CN¹²⁺ at a bond length of 0.8: finding a lower bound with a short, complete proof

An electron moves around two fixed nuclei on the z axis: A, of charge 7, at z = −0.4, and B, of charge 6, at z = 0.4. Its distances are a from A and b from B. E is the ground-state energy. In atomic units, without the constant Coulomb energy between A and B,
  H = −∇²/2 + V, with V = −7/a − 6/b.
A large variational calculation gives a computed E, which guides the searches but is not used in the proofs. The task is to prove a lower bound without a basis set, and to find an upper bound.

Use the prolate spheroidal coordinates λ = 5(a + b)/4 and μ = 5(a − b)/4, and let p = λ² − μ², so that λ ≥ 1, −1 ≤ μ ≤ 1 and V = 5μ/(2p) − 65λ/(2p). The lowest state is unique and has no nodes, so it is a function of λ and μ. With Δ = ∇²,
  |∇λ|² = 25(λ² − 1)/(4p), |∇μ|² = 25(1 − μ²)/(4p), ∇λ·∇μ = 0, Δλ = 25λ/(2p), Δμ = −25μ/(2p).

The local energy of φ = exp(−S) is
  W = Hφ/φ = V + ΔS/2 − |∇S|²/2.
For any state ψ of this form, integration by parts gives ⟨ψ|H − W|ψ⟩ = ∫|∇ψ − ψ∇φ/φ|²/2 ≥ 0, so E ≥ inf W (Barta's inequality). Here S must be finite inside the region. It may have cusps, but no kink across a surface, which would add a delta function to W. To be checked by hand, the proof must be short, so allow at most 20 terms in the numerator of W minus a constant, as one fraction in λ and μ. Limits are for ε → 0⁺. Proved bounds are rounded outwards, the window comes from the printed bounds, and its percentage is rounded up.

A beam search adds simple terms to S one at a time, within that limit, with constants sized from the variational calculation. At each step it keeps up to three forms of S, judged by their gap to the computed E and the length of the numerator, and in all it tries about 50. The steps below retrace the start of the winning form, and show in hindsight that all but the last fall short of the final bound. Each new term is compared with others that are picked afterwards, from those that do clearly worse, or from the best few of those that are too long for the search.

Start with S = αλ + βμ, for which
  W = −25α²(λ² − 1)/(8p) − 25β²(1 − μ²)/(8p) + 5(5α − 26)λ/(4p) + 5(2 − 5β)μ/(4p).
A search over simple configurations finds a few that bound inf W from above.
  At λ = 1 + ε, μ = 1 (at B), εW tends to C₁ = 25α/8 − 25β/8 − 15, which must not be negative.
  At λ = 1.2, μ = −1 (on the axis, 0.080 from A), W is W₁ = −25α²/8 + 375α/22 + 625β/44 − 2075/22.
So inf W ≤ W₁ + 50C₁/11 = −25α²/8 + 125α/4 − 325/2 = −675/8 − 25(α − 5)²/8. Whatever the coefficients, that is at most −84.

Some candidates for a term γf, with all the coefficients optimized (computed):
  f | terms in the numerator | best γ | inf W
  ln(5 + λ − μ) | 15 | no gain (meaning under about 1% of what is left to gain)
  μ²/(3 + λ) | 24 | −5.0 | −35
  μ⁴ | 10 | −0.63 | −40
  ln(1 + μ²) | 13 | −2.3 | −33
The winning form has f = ln(1 + μ²), for which Δf = (50(1 − 3μ²)/(1 + μ²) + 100(μ⁴ − μ²)/(1 + μ²)²)/(4p), so that S = αλ + βμ + γ ln(1 + μ²).
The winning form has two more terms, μ⁴ and μ³, which raise inf W to about −32.69 (computed). But no short proof is found beyond this step, so stop here.
This step's optimum has α ≈ 2.97, β ≈ 0.400 and γ ≈ −2.26. To leave room to round the coefficients, aim for E ≥ −33.6. The best bound proved along the way is E ≥ −32.75, with S = 73λ/25 + 23μ/20 − 42 ln(1 + μ²)/25 − μ⁴/5 − 3μ³/10, but its proof is not short enough to check by hand.

Round the coefficients to fractions one at a time, optimizing the rest again. Repeat with larger denominators, and keep the shortest proof found. With S = 3λ + 0.38μ − 2.28 ln(1 + μ²),
  p(V + 33.6) = 33.6λ² − 32.5λ + 2.5μ − 33.6μ²
  pΔS/2 = 18.75λ − 2.375μ − 14.25(1 − μ²)/(1 + μ²) + 28.5μ²/(1 + μ²) + 28.5μ²(1 − μ²)/(1 + μ²)²
  p|∇S|²/2 = 28.125(λ² − 1) + 3.125(1 − μ²)(0.38 − 4.56μ/(1 + μ²))²
The variables separate, as p(W + 33.6) = F + G with
  F = 28.125 − 13.75λ + 5.475λ²
  G = 0.125μ − 33.6μ² − 14.25(1 − μ²)/(1 + μ²) + 28.5μ²/(1 + μ²) + 28.5μ²(1 − μ²)/(1 + μ²)² − 3.125(1 − μ²)(0.38 − 4.56μ/(1 + μ²))²
Numerically, F is lowest near λ = 1.26, at 19.492, and G near μ = −1.00, at −19.475. As p > 0, it is enough to prove F ≥ 19.48 and G ≥ −19.48.
Clearing the denominators of F,
  N = 200(F − 19.48) = 1729 − 2750λ + 1095λ²
Put λ = 1 + w, with w ≥ 0. Then
  N = 74 − 560w + 1095w²
Rounding each coefficient down gives N ≥ 2Q, where
  Q = 37 − 280w + 545w²
    Its terms come closest to cancelling near w = 0.26, so try simple squares, including some that are small there, and choose among them by linear programming:
    = 5(1 − 4w)² + 2(4 − 15w)² + 15w²
Clearing the denominators of G,
  M = 800(1 + μ²)²(19.48 + G) = 3823 + 8764μ − 2457μ² + 200μ³ + 25569μ⁴ − 8564μ⁵ − 26519μ⁶
Put μ = 1 − 2v, with 0 ≤ v ≤ 1. Then
  M = 816 + 190416v − 1327472v² + 4108352v³ − 6640576v⁴ + 5365696v⁵ − 1697216v⁶
    = 48000v(1 − v)²(2 − 5v + 3v²)² + 216v²(1 − v²)(3 − 4v)²(6 + 125v) + 8v(1 − v)²(102 + 31v) + 8(1 − v)³(100 + 481v² + 2560v³) + 16
In the final forms, every term is a product of squares and of factors that are nonnegative in the allowed ranges, so W ≥ −33.6 everywhere, and E ≥ −33.6.

For an upper bound, try ψ = P exp(−S), with S = αλ and P a polynomial. With the parameters optimized (computed), a constant polynomial gives −25.84. Add up to three more terms, one at a time, for as long as each closes at least 5% of the gap to the computed E and leaves the working short.
For the first of them, 10 candidates are tried. The best, and a few of those that do clearly worse, would give:
  μ²: −29.89
  λ²: −25.84
  μ³: −27.52
  λ: −25.84
Keep μ².
The other nine are tried for the next term, and are listed in the same way:
  λ²μ²: −29.89
  μ³: −31.32
  μ⁴: −30.15
Keep μ³.
The other eight are tried for the next term, and are listed in the same way:
  μ⁴: −31.62
  λμ: −31.82
  λ: −31.32
  μ: −31.88
  λ²: −31.32
Keep μ.

Take S = 3λ and P = 1 + 5μ² − 4μ³ − 2μ. By the variational principle E ≤ ⟨WP² + |∇P|²/2⟩/⟨P²⟩, where ⟨X⟩ is the mean of X with weight exp(−2S). Here
  W = V + ΔS/2 − |∇S|²/2 = 5(45 − 22λ + 4μ − 45λ²)/(8p)
  P² = 1 − 4μ + 14μ² − 28μ³ + 41μ⁴ − 40μ⁵ + 16μ⁶
  |∇P|²/2 = 25(1 − 10μ + 36μ² − 50μ³ − μ⁴ + 60μ⁵ − 36μ⁶)/(2p)
The volume element is proportional to λ² − μ², with μ from −1 to 1 and λ from 1 to ∞. Every integrand is then a polynomial times exp(−kλ), and the integrals Aₙ of λⁿ exp(−kλ) obey Aₙ = A₀ + nAₙ₋₁/k.
With the exact means, ⟨P²⟩ ≈ 11.052 and ⟨WP² + |∇P|²/2⟩ ≈ −352.12, which proves E ≤ −31.86.

Together, −33.6 ≤ E ≤ −31.86, a window of 1.74. The continuum starts at 0, so the state is bound, and the window is at most 5.5% of its binding energy.